Raising a lower bound a few operators at a time: 4 electrons in 4 orbitals of dinitrogen tetroxide with its N2–N4 bond stretched to 2.20 Å

Dinitrogen tetroxide (N₂O₄, SMILES O=[N+]([O-])[N+](=O)[O-], with its heavy atoms numbered from the left), with its N2–N4 bond stretched from 1.71 to 2.20 Å. Bond lengths in Å: O1–N2, N2–O3 1.18. We keep 4 electrons in 4 localized RHF/6-31G orbitals, and freeze the other 42. Filled in the mean field: 1 = σ(N2–N4), 2 = π(N2–O3). Empty: 3 = σ*(N2–N4), 4 = π*(O1–N2–O3).

Let a_p and b_p remove an up and a down electron from orbital p, and E_pq = a_p†a_q + b_p†b_q. Then H = Σ h_pq E_pq + ½ Σ (pq|rs) (E_pq E_rs − δ_qr E_ps) is defined by these rounded integrals, with h_pq = h_qp and (pq|rs) = (qp|rs) = (rs|pq). Any others are set to zero. That can drop small repulsion integrals, apart from their mean field, which we add to h. With that and the rounding, this H is only a model of the active space. Energies are in millihartree.
h11 = −1949, h22 = −1939, h33 = −1450, h44 = −1525, h13 = −165, h24 = 17
(11|11) = 567, (11|22) = 324, (11|33) = 463, (11|44) = 387, (22|22) = 626, (22|33) = 327, (22|44) = 494, (33|33) = 427, (33|44) = 373, (44|44) = 562
(12|12) = 7, (13|13) = 146, (14|14) = 18, (23|23) = 7, (24|24) = 143, (34|34) = 13
(11|24) = −67, (22|13) = 85, (22|24) = 107, (33|24) = −40, (44|13) = 121, (44|24) = −47
(12|14) = −10, (12|23) = 5, (12|34) = −8, (13|24) = −35, (14|23) = −7, (14|34) = 13, (23|34) = −4

E₀ is the lowest energy of this finite-basis H for 4 electrons with total spin 0. ⟨H⟩ is linear in the moments γ_pq = ⟨E_pq⟩ and Γ(pq|rs) = ⟨E_pq E_rs⟩ − δ_qr γ_ps, the spin-free one- and two-electron reduced density matrices (RDMs). As H is real, we can take the state to be real, with γ_pq = γ_qp and Γ(pq|rs) = Γ(rs|pq) = Γ(qp|sr). Minimizing ⟨H⟩ over all values of the moments that meet a chosen set of necessary conditions is a semidefinite program, and gives a lower bound (the variational 2-RDM method, or bootstrap).

Our operators are the excitations E_pq, the triplet excitations M_pq = √6 b_p†a_q, the singlet pairs S_pq = b_q a_p + b_p a_q, the triplet pairs T_pq = √6 a_q a_p, the hole pairs S† and T†, and c_p = √2 a_p and c†. The square roots only clear fractions. Averaging a state over all directions of its spin leaves γ and Γ unchanged, so we always do so, for trial states too. Then γ and Γ determine the averages of our operators' products. Normal ordering gives
⟨E_pq†E_rs⟩ = δ_pr γ_qs + Γ(qp|rs)
⟨M_pq†M_rs⟩ = 3δ_pr γ_qs − Γ(qp|rs) − 2Γ(qs|rp)
⟨S_pq†S_rs⟩ = Γ(pr|qs) + Γ(ps|qr)
⟨T_pq†T_rs⟩ = Γ(pr|qs) − Γ(ps|qr)
For holes, add 2δ_pq w_rs + 2δ_rs w_pq − δ_ps w_rq − δ_rq w_ps to each Γ(pq|rs), where w = δ − γ.

The N-representability conditions that we impose are:
- Sum rules, two for the number of electrons and one for the total spin: R = Σ γ_pp − 4, R_pq = Σ_r Γ(pq|rr) − 3γ_pq and V_pq = Σ_r Γ(pr|rq) are zero.
- Box bounds: 0 ≤ γ_pp ≤ 2, 0 ≤ Γ(pp|qq) ≤ 4, and any other γ is within ±1 and Γ within ±2.
- ⟨A†A⟩ ≥ 0 for each single operator A above.
- The square O†O has ⟨O†O⟩ ≥ 0 for every real combination O of the operators in a chosen basis, so that their moment matrix ⟨A†B⟩ is positive semidefinite. It has a block for each type of operator, and the constant 1 counts as type E. Complete blocks give the P (S, T), Q (S†, T†) and G (E, M) conditions.

This H is small enough to diagonalize, so we do that first. To make a trial state, we take the main kets of the exact lowest state, and optimize and round their amplitudes. This trial state, which we don't normalize, gives an upper bound. In its kets, pq creates the singlet pair a_p†b_q† + a_q†b_p†, and pp creates a_p†b_p†.
ψ = 100|11 22⟩ − 16|22 33⟩ − 15|11 44⟩ − 5|11 24⟩ + 3|13 24⟩ + 3|33 44⟩ + 2|14 23⟩ + |24 33⟩
Its energy is U ≈ −5349.384, and its correlation energy, counted from its first ket, is 48. The orbitals hold 1.95, 1.95, 0.05 and 0.05 electrons. By the gap we mean U minus the lower bound, and by a gain or loss a rise or fall of the lower bound. We also solve with complete blocks beforehand, and use that bound and E₀ to judge our progress and decide when to stop.

We start with an empty basis. The bound is then −8347.

At each step we look for single operators or small groups that would rule out the current minimizer, and shortlist them, mainly by cheap estimates that use ψ. We try each candidate by solving again, and keep the one that raises the bound most per operator. Those that we show or work through are picked afterwards: the winner, and a sample that favours large gains and violations. Choices are made before rounding, and ties or very near ties are broken arbitrarily. Gains, losses and computed bounds follow from the rounded gaps, so a very small gain or loss shows as zero. Moments, matrix entries, weights and other diagnostics are each rounded from unrounded values, so they can disagree in the last digits, or show as zero when small. Numbers are computed in floating point unless they are called proved. Proved bounds are rounded outwards, and the windows between them come from the printed numbers, as do percentages. By the minimizer we mean the optimal moments, taken near their analytic centre if they aren't unique.

In tables, O combines the new operators, and perhaps some already in the basis, so that its square has a negative average at the minimizer.

Steps 1 to 4, showing only what we keep:
step | gap | add | O | ⟨O†O⟩ | in ψ | gain
1 | 2998 | M13, M22, M24 | M22 − M24 − 0.9 M13 | −40 | 0.1 | 1146
2 | 1852 | M44 | M13 − M44 | −12 | 0.2 | 436
3 | 1416 | M42 | M42 + 0.8 M13 − 0.8 M24 | −15 | 4.5 | 229
4 | 1187 | M31 | M13 − 0.9 M31 | −5.5 | 3.2 | 159

The dual solution is a certificate: it writes ⟨H⟩ as the bound plus nonnegative terms, such as weighted squares. A term's slack is its value in ψ, so the slacks add up to the gap and show where the bound, or ψ, falls short. In a tight certificate, an operator's square can therefore have a large weight only if the operator nearly annihilates ψ. A certificate's split into squares isn't unique, so squares that we quote in different places can come from different splits.

Step 5. The gap is 1028. We try 22 candidates, and show 11.
Terms with most slack, taking at most one from each block: the square of M42 − 0.55 M24 − 0.38 M22 + 0.18 M44 + … with weight 36 has 169; 64(2 + Γ(13|44)) has 128; 62(2 − Γ(13|42)) has 125.
(a) The minimizer has Γ(22|22) = 0 (1.94 in ψ), Γ(22|24) = −0.99 (−0.10 in ψ; coefficient 214 in ⟨H⟩, counting every term with this moment), γ22 = 1, γ24 = 0, γ44 = 1, Γ(22|44) = 0 and Γ(24|42) = 0. For O = S22† + S24†,
⟨O†O⟩ = [4 − 4γ22 + 2Γ(22|22)] + [2 − γ22 − γ44 + Γ(22|44) + Γ(24|42)] + 2[2Γ(22|24) − 2γ24] = 0.00 + 0.00 − 3.96 = −3.96, against 0.04 in ψ.
Adding S22† and S24† gains 197.
(b) The minimizer has Γ(13|42) = 2 (−0.02 in ψ; coefficient −70 in ⟨H⟩), Γ(12|43) = −1.60 (0.03 in ψ; coefficient −16 in ⟨H⟩), Γ(11|44) = 1, Γ(14|41) = 1, Γ(22|33) = 1 and Γ(23|32) = 1. For O = T14 + T23,
⟨O†O⟩ = [Γ(11|44) − Γ(14|41)] + [Γ(22|33) − Γ(23|32)] + 2[Γ(12|43) − Γ(13|42)] = 0.00 + 0.00 − 7.20 = −7.20, against 0.40 in ψ.
Adding T14 and T23 would constrain Γ(13|42), whose box-bound term has slack 125. They gain 18.
(c) The minimizer has Γ(12|41) = 2 (0.08 in ψ; coefficient −20 in ⟨H⟩), Γ(11|24) = 2 (−0.16 in ψ; coefficient −134 in ⟨H⟩), γ11 = 1 (1.95 in ψ) and Γ(11|11) = 0. For O = M11 + M24,
⟨O†O⟩ = [3γ11 − 3Γ(11|11)] + [3γ44 − 2Γ(22|44) − Γ(24|42)] − 2[Γ(11|24) + 2Γ(12|41)] = 3.00 + 3.00 − 12.00 = −6.00, against 0.14 in ψ.
Adding M11 would constrain Γ(11|24) and Γ(12|41), whose box-bound terms have slack 117 + 23 = 140. It gains 26.
Gains from other candidates: E13, E24 and E31 → 231; E13, E24 and E42 → 241; E13 and E42 → 63; M12 and M23 → 20; M23 and M34 → 16; M33 → 26; S13 and S44 → 52; S13† and S24† → 56.
We keep S22† and S24†. Since S22† puts an electron into the nearly full π(N2–O3), it nearly annihilates ψ, and its square averages to only 0.089 there. The new certificate has S22† in the square of S24† + 0.86 S22†, with weight 95.

Step 6. The gap is 831. We try 22 candidates, and show 8.
Slack in each block or other part of the certificate, leaving out any that rounds to zero: box bounds 788, single operators 16, M 24, S† 3.
(a) The minimizer has Γ(13|42) = 2 (−0.02 in ψ; coefficient −70 in ⟨H⟩), Γ(13|24) = 2 (0.08 in ψ; coefficient −70 in ⟨H⟩), γ22 = 1.74, γ33 = 0.26, γ44 = 0.26, Γ(13|31) = 0, Γ(24|24) = −0.67 and Γ(24|42) = 0. For O = E13 − 0.8 E24 − 0.6 E42,
⟨O†O⟩ = [γ33 + Γ(13|31)] + 0.64[γ44 + Γ(24|42)] + 0.36[γ22 + Γ(24|42)] − 1.6Γ(13|42) − 1.2Γ(13|24) + 0.96Γ(24|24) = 0.26 + 0.17 + 0.63 − 3.20 − 2.40 − 0.64 = −5.18, against 0.46 in ψ.
Adding E13, E24 and E42 would constrain Γ(13|42) and Γ(13|24), whose box-bound terms have slack 125 + 121 = 246. They gain 223.
(b) The minimizer has Γ(12|12) = −2 (0.00 in ψ; coefficient 7 in ⟨H⟩) and Γ(12|32) = −2 (0.00 in ψ; coefficient 10 in ⟨H⟩). For A = S22†, B = S11†, C = S13† and D = S44†,
⟨A†A⟩ = 4 − 4γ22 + 2Γ(22|22) = 0
⟨A†B⟩ = 2Γ(12|12) = −4, ⟨B†B⟩ = 4 − 4γ11 + 2Γ(11|11) = 0
⟨A†C⟩ = 2Γ(12|32) = −4, ⟨B†C⟩ = −2γ13 + 2Γ(11|13) = 0.76, ⟨C†C⟩ = 2 − γ11 − γ33 + Γ(11|33) + Γ(13|31) = 0
⟨A†D⟩ = 2Γ(24|24) = −1.34, ⟨B†D⟩ = 2Γ(14|14) = −4, ⟨C†D⟩ = 2Γ(14|34) = −4, ⟨D†D⟩ = 4 − 4γ44 + 2Γ(44|44) = 2.96
So O = A + 0.8B + 0.8C + 0.8D has ⟨O†O⟩ = −22, against 1.7 in ψ.
Adding S11†, S13† and S44† would constrain Γ(14|34), Γ(12|14), Γ(14|14), Γ(12|34) and 3 more, whose box-bound terms have slack 52 + 40 + 36 + 32 + 62 = 222. They gain 247, and separately they gain 54, 76 and 31.
Gains from other candidates: E13 and E24 → 104; M11 → 35; M33 → 35; S11†, S33† and S44† → 167; S13† → 76; T14† and T23† → 60.
We keep S11†, S13† and S44†. To see why S22† and S44† go together, note that S22†|11 44⟩ = S44†|11 22⟩. These kets have amplitudes −15 and 100 in ψ, so they cancel in S22† + 0.15 S44†. Its square averages to 0.00014 in ψ, against 0.089 for S22† alone. The new certificate has S44† in the square of S22† + 0.22 S44† + 0.22 S24† + 0.22 S13† + …, with weight 134, and its cross terms with S44† supply all of the coefficient 26 of Γ(14|34) in ⟨H⟩.

Step 7. The gap is 584. We try 22 candidates, and show 7.
Terms with most slack: 64(2 + Γ(13|44)) has 128; 62(2 − Γ(13|42)) has 125; 63(2 − Γ(13|24)) has 121.
The off-diagonal moments that lower the minimizer's energy most, relative to ψ, are Γ(13|44) = −2 (0.00 in ψ; coefficient 242 in ⟨H⟩), Γ(11|24) = 1.85 (−0.16 in ψ; coefficient −134 in ⟨H⟩) and Γ(13|42) = 2 (−0.02 in ψ; coefficient −70 in ⟨H⟩).
The minimizer has Γ(23|23) = −2 (0.00 in ψ; coefficient 7 in ⟨H⟩) and Γ(23|43) = 2 (0.00 in ψ; coefficient −8 in ⟨H⟩). For A = M23, B = M43 and C = M32,
⟨A†A⟩ = 3γ33 − 2Γ(22|33) − Γ(23|32) = 0.23
⟨A†B⟩ = −Γ(23|34) − 2Γ(24|33) = 5.92, ⟨B†B⟩ = 3γ33 − 2Γ(33|44) − Γ(34|43) = 0.02
⟨A†C⟩ = −3Γ(23|23) = 6, ⟨B†C⟩ = −3Γ(23|43) = −6, ⟨C†C⟩ = 3γ22 − 2Γ(22|33) − Γ(23|32) = 5.68
So O = A − B − 0.7C has ⟨O†O⟩ = −26, against 2.9 in ψ.
Adding M23, M32 and M43 would constrain Γ(24|33), Γ(23|43) and Γ(23|23), whose box-bound terms have slack 108 + 16 + 14 = 138. They gain 126, though none of them helps alone.
Other candidates:
add | O | ⟨O†O⟩ | in ψ | gain
E13, E24, E33 | E24 − 0.7 E13 + 0.7 E33 | −5.4 | 0.16 | 223
E13, E24, E33, E42 | E24 − 0.9 E13 + 0.9 E33 + 0.7 E42 | −12 | 0.7 | 333
M11 | M11 + M24 | −11 | 0.1 | 35
M23, M43 | M23 − M43 | −12 | 0.1 | 97
S33† | S22† − S24† + S33† | −12 | 4.0 | 48
T14, T23, T34 | T14 + 0.7 T23 + 0.7 T34 | −8.0 | 0.30 | 226
We keep E13, E24, E33 and E42.

Step 8. The gap is 250.8. We try 22 candidates, and show 7.
The minimizer has Γ(34|34) = −2 (0.00 in ψ; coefficient 13 in ⟨H⟩) and Γ(23|43) = 2 (0.00 in ψ; coefficient −8 in ⟨H⟩). For A = M43, B = M34 and C = M32,
⟨A†A⟩ = 3γ33 − 2Γ(33|44) − Γ(34|43) = 0.18
⟨A†B⟩ = −3Γ(34|34) = 6, ⟨B†B⟩ = 3γ44 − 2Γ(33|44) − Γ(34|43) = 0.01
⟨A†C⟩ = −3Γ(23|43) = −6, ⟨B†C⟩ = 3γ24 − Γ(23|34) − 2Γ(24|33) = 1.75, ⟨C†C⟩ = 3γ22 − 2Γ(22|33) − Γ(23|32) = 5.57
So O = A − 0.8B + 0.5C has ⟨O†O⟩ = −15, against 1.9 in ψ.
Adding M32, M34 and M43 would constrain Γ(34|34) and Γ(23|43), whose box-bound terms have slack 26 + 16 = 42. They gain 53.4, though none of them helps alone.
Other candidates:
add | O | ⟨O†O⟩ | in ψ | gain
1 | E13 − 0.2 E42 + 0.4 | −0.20 | 0.27 | 0.3
E44 | E13 + E44 | −3.8 | 0.14 | 128.3
M11 | M11 + M24 | −7.3 | 0.14 | 23.1
M33 | M24 − M33 | −7.5 | 0.14 | 23.1
S33† | S24† − S33† − 0.9 S22† | −11 | 4.0 | 53.3
T14, T34 | T14 + T34 | −5.6 | 0.15 | 118.0
We keep E44, which counts the electrons in π*(O1–N2–O3). The new certificate has E44 in the square of E13 − 0.45 E24 − 0.4 E33 + 0.38 E44 + …, with weight 84, and its cross terms with E44 supply 64 of the coefficient 242 of Γ(13|44) in ⟨H⟩.

Step 9. The gap is 122.5. We try 22 candidates, and show 9.
Slack by part: box bounds 85, single operators 3, E 20, M 7, S† 8.
Terms with most slack: 13(2 + Γ(34|34)) has 26; 12(2 − Γ(12|41)) has 23; the square of E13 − 0.36 E33 − 0.35 E24 + 0.34 E44 + … with weight 96 has 19.
(a) The minimizer has Γ(23|43) = 2 (0.00 in ψ; coefficient −8 in ⟨H⟩) and Γ(34|34) = −2 (0.00 in ψ; coefficient 13 in ⟨H⟩). For A = M34, B = M23 and C = M43,
⟨A†A⟩ = 3γ44 − 2Γ(33|44) − Γ(34|43) = 0.01
⟨A†B⟩ = −3Γ(23|43) = −6, ⟨B†B⟩ = 3γ33 − 2Γ(22|33) − Γ(23|32) = 0.19
⟨A†C⟩ = −3Γ(34|34) = 6, ⟨B†C⟩ = −Γ(23|34) − 2Γ(24|33) = 2.01, ⟨C†C⟩ = 3γ33 − 2Γ(33|44) − Γ(34|43) = 0.23
So O = A + 0.8B − 0.8C has ⟨O†O⟩ = −21, against 0.2 in ψ.
Adding M23, M34 and M43 would constrain Γ(34|34) and Γ(23|43), whose box-bound terms have slack 26 + 16 = 42. They gain 62.7, though none of them helps alone.
(b) The minimizer has Γ(23|23) = −2 (0.00 in ψ; coefficient 7 in ⟨H⟩) and Γ(23|43) = 2 (0.00 in ψ; coefficient −8 in ⟨H⟩). For A = S22†, B = S24† and C = S33†,
⟨A†A⟩ = 4 − 4γ22 + 2Γ(22|22) = 0.12
⟨A†B⟩ = −2γ24 + 2Γ(22|24) = −0.03, ⟨B†B⟩ = 2 − γ22 − γ44 + Γ(22|44) + Γ(24|42) = 0.01
⟨A†C⟩ = 2Γ(23|23) = −4, ⟨B†C⟩ = 2Γ(23|43) = 4, ⟨C†C⟩ = 4 − 4γ33 + 2Γ(33|33) = 3.68
So O = A − B + C has ⟨O†O⟩ = −12, against 4.0 in ψ.
Adding S33† would constrain Γ(34|34), Γ(23|43) and Γ(23|23), whose box-bound terms have slack 26 + 16 + 14 = 56. It gains 53.2.
Gains from other candidates: E23 and E43 → 21.5; M11 → 23.0; M33 → 23.0; S12 and S14 → 15.7; S24 and S33 → 15.8; S33 and S44 → 26.0; T12† and T14† → 18.7.
We keep S33†, which puts a singlet pair into σ*(N2–N4).

Step 10. The gap is 69.3. We try 22 candidates, and show 8.
Terms with most slack: 12(2 − Γ(12|41)) has 23; the square of S11† + 0.86 S13† + 0.6 S33† + 0.44 S44† + … with weight 14 has 18; the square of E13 − 0.36 E33 − 0.27 E24 + 0.26 E44 + … with weight 124 has 17.
Off the diagonal, the energy is lowered most by Γ(12|41) = 2 (0.08 in ψ; coefficient −20 in ⟨H⟩), Γ(12|34) = 2.00 (0.00 in ψ; coefficient −16 in ⟨H⟩), Γ(34|34) = −1.87 (0.00 in ψ; coefficient 13 in ⟨H⟩) and Γ(13|24) = 0.43 (0.08 in ψ; coefficient −70 in ⟨H⟩).
add | O | ⟨O†O⟩ | in ψ | gain
E14, E23 | E14 + E23 | −4.0 | <0.01 | 4.0
M11 | M11 + M24 | −7.6 | 0.14 | 24.0
M33 | M24 − M33 | −7.4 | 0.14 | 24.0
S23, S34 | S23 + S34 | −3.7 | 0.05 | 22.1
S33, S44 | S33 + S44 | −7.4 | 0.19 | 11.4
S12†, S14† | S12† − S14† | −3.8 | 0.05 | 23.0
T12†, T14† | T12† + 0.9 T14† | −3.1 | 0.14 | 21.4
T13†, T24† | T13† − T24† | −8.0 | <0.01 | 4.0
We keep M11, which flips the spin in σ(N2–N4). The new certificate has M11 in the square of M13 − 0.47 M11 − 0.29 M22 − 0.17 M24 + 0.06 M42 + …, with weight 62, and its cross terms with M11 supply −12 of the coefficient −20 of Γ(12|41) in ⟨H⟩.

If a square averages to −v at the minimizer, forcing it up to zero should raise the bound by about kv²/2, where k is its stiffness. A new operator often gains more than that, since it allows other squares too. One extra solve gives the stiffness of every square: 1/k = gᵀ(∇²Φ)⁻¹g, where g is the gradient of that average with respect to the independent moments, and Φ = −μ Σ log det is the interior-point solver's barrier, summed over the blocks and scalar inequalities, at the central path's point with μ = gap/200. These estimates can be a poor guide, so we leave them out at steps where box bounds account for much of the gap, and out of a step's table, or its set of worked examples, if that has an estimate far above the gap.

Step 11. The gap is 45.3. We try 22 candidates, and show 11.
Terms with most slack: the square of S11† + 0.59 S33† + 0.58 S13† + 0.43 S44† + … with weight 14 has 18; the square of E13 − 0.34 E33 + 0.26 E44 − 0.26 E24 + … with weight 125 has 17.
(a) The minimizer has Γ(13|24) = 0.43 (0.08 in ψ; coefficient −70 in ⟨H⟩). For A = E13, B = E24, C = E31 and D = E42,
⟨A†A⟩ = γ33 + Γ(13|31) = 0.10
⟨A†B⟩ = Γ(13|42) = −0.07, ⟨B†B⟩ = γ44 + Γ(24|42) = 0.06
⟨A†C⟩ = Γ(13|13) = −0.41, ⟨B†C⟩ = Γ(13|24) = 0.43, ⟨C†C⟩ = γ11 + Γ(13|31) = 1.91
⟨A†D⟩ = Γ(13|24) = 0.43, ⟨B†D⟩ = Γ(24|24) = −0.30, ⟨C†D⟩ = Γ(13|42) = −0.07, ⟨D†D⟩ = γ22 + Γ(24|42) = 1.95
So O = A − B + 0.4C − 0.3D has ⟨O†O⟩ = −0.31, against 0.12 in ψ.
Adding E31 would give the enlarged matrix the lowest eigenvalue −0.14, whose eigenvector's square has stiffness 1400, which suggests a gain of 14. It gains 14.2.
(b) The minimizer has Γ(14|32) = −2 (0.00 in ψ; coefficient −14 in ⟨H⟩), Γ(12|34) = 2.00 (0.00 in ψ; coefficient −16 in ⟨H⟩), Γ(11|33) = 0.00, Γ(13|31) = 0.00, Γ(22|44) = 0.00 and Γ(24|42) = 0.00. For O = T13 − T24,
⟨O†O⟩ = [Γ(11|33) − Γ(13|31)] + [Γ(22|44) − Γ(24|42)] − 2[Γ(12|34) − Γ(14|32)] = 0.00 + 0.00 − 8.00 = −8.00, against less than 0.01 in ψ.
Adding T13 and T24 would give eigenvalue −4.0 and stiffness 2.5, so we expect 20. They gain 4.0.
Gains from other candidates: E12, E34 and E43 → 13.8; E21 and E34 → 3.8; E21, E34 and E43 → 13.7; M34 and M43 → 10.6; S11 and S33 → 2.6; S22 and S44 → 3.2; S24 and S33 → 1.8; S33 and S44 → 10.7; T13† and T24† → 4.0.
We keep E31, which moves an electron from σ(N2–N4) to σ*(N2–N4). Note that E13|22 33⟩ = E31|11 22⟩. These kets have amplitudes −16 and 100 in ψ, so they cancel in E13 + 0.16 E31. Its square averages to 0.0032 in ψ, against 0.054 for E13 alone. The new certificate has E31 in the square of E13 − 0.37 E33 − 0.32 E24 + 0.17 E31 + …, with weight 183, and its cross terms with E31 supply 62 of the coefficient 146 of Γ(13|13) in ⟨H⟩.

Step 12. The gap is 31.1. We try 22 candidates, and show 9.
(a) The minimizer has Γ(23|43) = −0.10 (0.00 in ψ; coefficient −8 in ⟨H⟩), Γ(22|44) = 0.01, Γ(24|42) = 0.01 and Γ(33|33) = 0. For O = S24 + S33,
⟨O†O⟩ = [Γ(22|44) + Γ(24|42)] + 2Γ(33|33) + 4Γ(23|43) = 0.02 + 0.00 − 0.40 = −0.38, against 0.11 in ψ.
Adding S24 and S33 gains 2.4.
(b) The minimizer has Γ(34|34) = −1.88 (0.00 in ψ; coefficient 13 in ⟨H⟩) and Γ(44|44) = 0. For O = S33 + S44,
⟨O†O⟩ = 2Γ(33|33) + 2Γ(44|44) + 4Γ(34|34) = 0.00 + 0.00 − 7.52 = −7.52, against 0.19 in ψ.
Adding S33 and S44 gains 13.2.
Gains from other candidates: E21, E34 and E43 → 16.2; E34 and E43 → 12.0; M21 and M34 → 4.0; M34 and M43 → 13.1; S13 and S44 → 1.4; T13 and T24 → 4.0; T13† and T24† → 4.0.
We keep S33 and S44. Since S33 takes an electron from the nearly empty σ*(N2–N4), it nearly annihilates ψ, and its square averages to only 0.10 there. The new certificate has S33 in the square of S44 + 0.06 S33, with weight 32, and its cross terms with S33 supply 8.2 of the coefficient 13 of Γ(34|34) in ⟨H⟩.

Step 13. The gap is 17.89. We try 22 candidates, and show 9.
Terms with most slack: the square of E13 − 0.39 E33 − 0.34 E24 + 0.21 E31 + … with weight 144 has 4.5; 2.0(2 + Γ(14|32)) has 4.0.
(a) The minimizer has Γ(14|32) = −2 (0.00 in ψ; coefficient −14 in ⟨H⟩) and Γ(12|34) = 1.98 (0.00 in ψ; coefficient −16 in ⟨H⟩). For A = T13† and B = T24†,
⟨A†A⟩ = 6 − 3γ11 − 3γ33 + Γ(11|33) − Γ(13|31) = 0
⟨A†B⟩ = Γ(12|34) − Γ(14|32) = 3.98, ⟨B†B⟩ = 6 − 3γ22 − 3γ44 + Γ(22|44) − Γ(24|42) = 0
So O = A − B has ⟨O†O⟩ = −8.0, against less than 0.01 in ψ.
Adding T13† and T24† would give eigenvalue −4.0 and stiffness 5.9, so we expect 47, except that a gain can't exceed the gap. They gain 3.99.
(b) The minimizer has Γ(13|24) = 0.22 (0.08 in ψ; coefficient −70 in ⟨H⟩) and Γ(24|24) = −0.34 (−0.29 in ψ; coefficient 143 in ⟨H⟩). For A = E24, B = E42, C = E31 and D = E22,
⟨A†A⟩ = γ44 + Γ(24|42) = 0.083
⟨A†B⟩ = Γ(24|24) = −0.339, ⟨B†B⟩ = γ22 + Γ(24|42) = 1.93
⟨A†C⟩ = Γ(13|24) = 0.225, ⟨B†C⟩ = Γ(13|42) = −0.08, ⟨C†C⟩ = γ11 + Γ(13|31) = 1.93
⟨A†D⟩ = γ24 + Γ(22|24) = −0.238, ⟨B†D⟩ = Γ(22|24) = −0.13, ⟨C†D⟩ = Γ(13|22) = 0.02, ⟨D†D⟩ = γ22 + Γ(22|22) = 3.84
So O = A + 0.2B − 0.1C + 0.07D has ⟨O†O⟩ = −0.016, against 0.014 in ψ.
Adding E22 would give eigenvalue −0.018 and stiffness 6900, so we expect 1.1. It gains 1.71.
(c) The minimizer has Γ(44|44) = 0 (0.04 in ψ), Γ(24|24) = −0.34 (−0.29 in ψ; coefficient 143 in ⟨H⟩) and Γ(22|22) = 1.92. For O = S44 + 0.2 S22,
⟨O†O⟩ = 2Γ(44|44) + 0.08Γ(22|22) + 0.8Γ(24|24) = 0.000 + 0.154 − 0.272 = −0.118, against 0.009 in ψ.
Adding S22 would give eigenvalue −0.12 and stiffness 960, so we expect 6.9. It gains 5.32.
Gains from other candidates: E14 and E23 → 3.99; E21 and E34 → 3.76; M12 and M43 → 3.84; M21 and M34 → 3.88; S13 → 2.92; T13 and T24 → 3.99.
We keep S22, which takes a singlet pair from π(N2–O3). Note that S44|11 44⟩ = S22|11 22⟩. These kets have amplitudes −15 and 100 in ψ, so they cancel in S44 + 0.15 S22. Its square averages to 0.00014 in ψ, against 0.089 for S44 alone. The new certificate has S22 in the square of S44 + 0.16 S22 + 0.04 S33, with weight 63, and its cross terms with S22 supply 39 of the coefficient 143 of Γ(24|24) in ⟨H⟩.

Step 14. The gap is 12.57. We try 19 candidates, and show 8.
Slack by part: box bounds 4.0, single operators 0.3, E 3.8, M 1.2, S† 3.3.
Terms with most slack: 2.0(2 + Γ(14|32)) has 4.0; the square of E13 − 0.6 E24 − 0.27 E33 + 0.25 E44 + … with weight 110 has 2.7.
(a) The minimizer has Γ(14|32) = −2 (0.00 in ψ; coefficient −14 in ⟨H⟩), Γ(12|34) = 1.99 (0.00 in ψ; coefficient −16 in ⟨H⟩), Γ(11|33) = 0.00, Γ(13|31) = 0.00, Γ(22|44) = 0.01 and Γ(24|42) = 0.01. For O = T13 − T24,
⟨O†O⟩ = [Γ(11|33) − Γ(13|31)] + [Γ(22|44) − Γ(24|42)] − 2[Γ(12|34) − Γ(14|32)] = 0.00 + 0.00 − 7.98 = −7.98, against less than 0.01 in ψ.
Adding T13 and T24 gains 3.99.
(b) The minimizer has γ33 = 0.07, γ44 = 0.06, Γ(11|44) = 0.05, Γ(14|41) = −0.01, Γ(22|33) = 0.07 and Γ(23|32) = −0.02. For O = M14 + M23,
⟨O†O⟩ = [3γ44 − 2Γ(11|44) − Γ(14|41)] + [3γ33 − 2Γ(22|33) − Γ(23|32)] − 2[2Γ(12|34) + Γ(14|32)] = 0.09 + 0.09 − 3.96 = −3.78, against 0.02 in ψ.
Adding M14 and M23 gains 3.68, though neither helps alone.
(c) The minimizer has γ11 = 1.93, Γ(11|22) = 3.81, Γ(12|21) = −1.91, Γ(33|44) = 0.09 and Γ(34|43) = −0.04. For O = M21 − M34,
⟨O†O⟩ = [3γ11 − 2Γ(11|22) − Γ(12|21)] + [3γ44 − 2Γ(33|44) − Γ(34|43)] + 2[Γ(12|34) + 2Γ(14|32)] = 0.08 + 0.04 − 4.02 = −3.90, against 0.28 in ψ.
Adding M21 and M34 gains 3.81, though neither helps alone.
Gains from other candidates: E14 and E23 → 3.88; E21 and E34 → 3.91; S13 → 1.96; T14 and T23 → 0.09; T13† and T24† → 3.99.
We keep T13 and T24. The new certificate has T13 in the square of T13 − 0.03 T24, with weight 15.

With 24 operators added, the bound is −5357.96 and the gap is 8.58. We stop here to keep the program small.

To judge what completing one block would gain, we can add up kv²/2 over the negative eigenvectors that it would have at the last minimizer:
block | lowest eigenvalue | Σ kv²/2 | gain
E | −0.11 | 6.8 | 5.80
M | −0.23 | 1.7 | 1.74
S | −0.19 | 3.5 | 3.12
S† | −0.018 | 0.09 | 0.09
T | −0.092 | 0.42 | 0.16
T† | −0.092 | 0.42 | 0.16
Completing every block, which gives all of P, Q and G, would leave a gap of 2.178. Adding the T1 and T2 conditions as well, ⟨O†O + OO†⟩ ≥ 0 for every cubic O, would leave 0.514.

To see which of the first 13 choices still matter, we take each out of the final basis in turn:
operators | gain when added | loss if removed now
M13, M22, M24 | 1146 | 70.9
M44 | 436 | 5.53
M42 | 229 | 4.98
M31 | 159 | 6.97
S22†, S24† | 197 | 186.7
S11†, S13†, S44† | 247 | 237.8
E13, E24, E33, E42 | 333 | 375
E44 | 128.3 | 128.7
S33† | 53.2 | 24.0
M11 | 24.0 | 23.6
E31 | 14.2 | 16.36
S33, S44 | 13.2 | 18.49
S22 | 5.32 | 5.32

For a proof in whole numbers, we take the conditions that we chose, and leave out operators or split blocks wherever that loses little. We then search for whole numbers near their sum-of-squares certificate for 20⟨H⟩, by lattice reduction and simulated annealing, having found nothing good enough for 2⟨H⟩, 4⟨H⟩ or 10⟨H⟩. Each Gram matrix Z below is given by its lower triangle. It is positive semidefinite, since in Gaussian elimination every pivot is positive, and so Σ Z_AB ⟨A†B⟩ ≥ 0.

E13: 3195
E24: −528 1379
E33: −542 371 160
E44: 519 −332 −145 137
E31: 575 −235 −128 121 119
E42: −395 259 109 −101 −92 78
Pivots: 3195, 1292, 6.7, 4.1, 0.14, 0.06

M13: 953
M24: 94 625
M44: −509 −290 369
M22: −437 0 216 218
M11: 236 55 −134 −109 78
M31: −145 28 61 69 −34 25
M42: 42 −107 21 −28 5 −14 22
Pivots: 953, 616, 3.8, 14, 12, 0.006, 0.02

S44: 1255
S22: 194 30
S33: 45 7 3
Pivots: 1255, 0.01, 1.2

S24†: 3939
S13†: −150 2203
S22†: 1708 50 2099
S11†: −100 −45 35 1297
S44†: 23 130 231 90 47
S33†: −40 −13 28 225 20 40
Pivots: 3939, 2197, 1352, 1289, 0.10, 0.04

T24: 1787
T13: −10 821
Pivots: 1787, 821

Sum rules: −20236 R + 3927 R11 + 2664 R13 + 2335 R22 − 2560 R24 + 4205 R33 + 3545 R44 − 617 V11 − 1272 V13 + 321 V22 − 160 V24 − 181 V33 + 441 V44
Subtract the averages of all these from 20⟨H⟩. For example, these coefficients of 20⟨H⟩ split as follows:
γ24: 680 = −202 (E) + 126 (M) − 6924 (S†) + 7680 (sum rules)
Γ(11|24): −2680 = −120 (M) − 2560 (sum rules)
Γ(12|21): 140 = 436 (M) − 296 (sum rules)
Γ(12|41): −400 = −240 (M) − 160 (sum rules)
Γ(13|13): 2920 = 1150 (E) + 870 (M) + 900 (S†)
Γ(13|24): −1400 = −1260 (E) − 140 (M)
Γ(13|42): −1400 = −1240 (E) − 160 (M)
Γ(22|24): 4280 = 168 (M) + 6832 (S†) − 2720 (sum rules)
Γ(24|24): 2860 = 518 (E) + 642 (M) + 776 (S) + 924 (S†)
The remainder is −107160 − 2γ22 + 60Γ(11|33), which by the box bounds is at least −107164.
So E₀ ≥ −107164/20. The computed bound was −5357.96, so this shorter proof gives up 0.24.

With the trial state, we have proved −5358.20 ≤ E₀ ≤ −5349.38, a window of 8.82, or 18% of ψ's correlation energy. Our earlier diagonalization gave E₀ ≈ −5349.88, so the lower bound is off by 8.32 and the upper by 0.50.